Local-energy lower bounds in the M = 0⁺ sector of charges −2, −1, +2 with masses 3, 1, 12 in a plane

Particles 1, 2 and 3 have charges −2, −1, +2 and masses 3, 1, 12, and move in a continuous plane, with 1/r potentials. With ħ = 1,
H = p₁²/6 + p₂²/2 + p₃²/24 − 4/r₁ − 2/r₂ + 2/r₁₂,
where r₁ and r₂ are measured from particle 3 and p₃ = −p₁ − p₂.
The M = 0⁺ sector has angular momentum 0 and even parity under reflection. Its continuum starts at E∞ = −76.8, the 1s energy of the pair (1, 3), whose reduced mass is 2.4. Bound the bottom E₁ of its spectrum from below without knowing any higher level, with gaps relative to |E∞|.

Bounds are rounded outwards (lower ones down, upper ones up). Gaps come from the printed numbers, as does the final percentage, which is rounded up.

Barta's inequality. Take φ = exp(−S), which needn't be normalizable. Writing ψ = φf gives ⟨H⟩ = ∫ |φ|² Σᵢ|∇ᵢf|²/(2mᵢ) + ⟨Hφ/φ⟩, so E₁ is at least the infimum of the local energy Hφ/φ = V + Σᵢ(ΔᵢS − |∇ᵢS|²)/(2mᵢ). The poles of the potential V cancel if S's slope in each distance is exactly that pair's reduced mass times its attraction, divided by ½ (in a plane), here 2.4 × 4/0.5, (12/13) × 2/0.5 and −0.75 × 2/0.5. That gives S₀ = 19.2r₁ + (48/13)r₂ − 3r₁₂ and, with θᵢ the angle at particle i,
Hφ/φ = −5862/65 + 19.2 cos θ₁ + (144/13) cos θ₂ − (384/65) cos θ₃.
This is least on a straight line, since a stationary triangle would need all three cosines' coefficients to share a strict sign. With particle 1, 2 or 3 in the middle it is −6774/65, −5718/65 or −54, so E₁ ≥ −6774/65. Dropping the repulsion and p₃² gives −104, which is better. From above, 111 Hylleraas terms reach only −76.79969, so the bound is E₁ ≤ E∞ ≤ −76.80000.

Cubic corrections. Take S = S₀ + P/(ℓ² + r₁² + r₂²) with ℓ = 0.1, where the cubic P leaves those slopes unchanged wherever two particles meet. Hφ/φ is concave in P, so the best P solves a convex problem. Its terms were dropped one at a time, always the one least missed on a sample of triangles. The table admits them in the reverse order, and gives the best bound so far:
term added | E₁ ≥ | gap/|E∞|
r₂(r₁² − r₁₂²) | −6774/65 | 0.36
r₁₂² | −96.9 | 0.26
r₁³ | −84.14 | 0.096
[r₁r₂(r₁ + r₂ − r₁₂) + r₁₂(r₁² + r₂²)/2] | −82.05 | 0.068
r₂³ | −81.9 | 0.066
r₁₂³ | −81.71 | 0.064
r₁(r₂² − r₁₂²) | −80.09 | 0.043
r₂² | −79.03 | 0.029
r₁² | −78.5 | 0.022
r₁₂(r₁² − r₂²) | −78.42 | 0.021
With all the terms, ℓ = 0.02 gives −80.75, ℓ = 0.06 gives −78.83, ℓ = 0.3 gives −80.93 and ℓ = 0.7 gives −85.56.

Certificates. Clearing denominators turns Hφ/φ − E into a polynomial of degree 11, and its Bernstein coefficients are checked to be nonnegative on boxes of size and shape that cover all triangles, however large. With P's coefficients rounded, which can cost a little,
P = 0.13r₁₂² − 2.4r₁³ − 1.4r₂(r₁² − r₁₂²) proves E₁ ≥ −84.19;
P = 0.0686r₂² + 0.0474r₁₂² − 4.22r₁³ − 1.45r₂³ − 0.849r₁₂³ − 1.24r₁(r₂² − r₁₂²) − 2.34r₂(r₁² − r₁₂²) + 2.54[r₁r₂(r₁ + r₂ − r₁₂) + r₁₂(r₁² + r₂²)/2] proves E₁ ≥ −79.06. On a few triangles, the local energy of S₀ compares as follows with that for the last P, whose three parts use the unrounded slopes:
r₁, r₂, r₁₂ | Hφ/φ for S₀ | S's three slopes | V | terms linear in S | quadratic term | Hφ/φ
0.03, 0.06, 0.03 | −104.2 | 18.7, 3.71, −2.15 | −100.00 | 120.33 | −94.18 | −73.85
0.03, 0.06, 0.09 | −54.0 | 18.6, 4.57, −1.55 | −144.4444 | 156.5663 | −61.4844 | −49.3625
0.03, 0.15, 0.12 | −104.2 | 19.0, 2.64, −0.421 | −130.00 | 138.41 | −84.76 | −76.35
0.06, 0.03, 0.03 | −88.0 | 16.8, 4.24, −2.28 | −66.7 | 89.1 | −74.7 | −52.3
0.06, 0.09, 0.12 | −65.8 | 17.4, 4.24, −0.961 | −72.2 | 67.2 | −64.4 | −69.4
0.06, 0.3, 0.3 | −78.0 | 18.8, 1.97, 0.264 | −66.67 | 65.62 | −76.37 | −77.42
0.12, 0.15, 0.03 | −104.2 | 16.7, 4.04, −2.32 | 20.0 | −6.2 | −80.1 | −66.3
0.15, 0.06, 0.12 | −79.7 | 14.7, 5.19, −1.25 | −43.3 | 66.1 | −61.0 | −38.2

What holds the cubic bound down at ℓ = 0.1. The dual optimum (uncertified) is a distribution over the triangles where Hφ/φ is least. Each row merges nearby triangles and shows the heaviest:
weight | r₁, r₂, r₁₂
51% | infinitely large, as 0.01 : 1.00 : 1.00
32% | 0.053, 0.184, 0.219
6% | 0.013, 0.133, 0.120 (flat)
5% | 0.0429, 0.0429, ≈ 0 (flat)
5% | infinitely large, as 0.87 : 1.00 : 0.13 (flat)
1% | all others

Higher degrees. Take S = S₀ + P/(ℓ² + r₁² + r₂²)ⁿ, with P of degree 2n + 1 and ℓ from a coarse scan:
n | coefficients | ℓ | E₁ ≥ | gap/|E∞| | seconds
1 | 10 | 0.1 | −78.42 | 0.021 | 1
2 | 40 | 0.1 | −76.8502 | 6.5e-4 | 10
3 | 98 | 0.1 | −76.8025 | 3.3e-5 | 80
So −76.8025 ≤ E₁ ≤ −76.80000. That doesn't decide whether particle 2 binds, but any binding is under 0.0033% of |E∞|.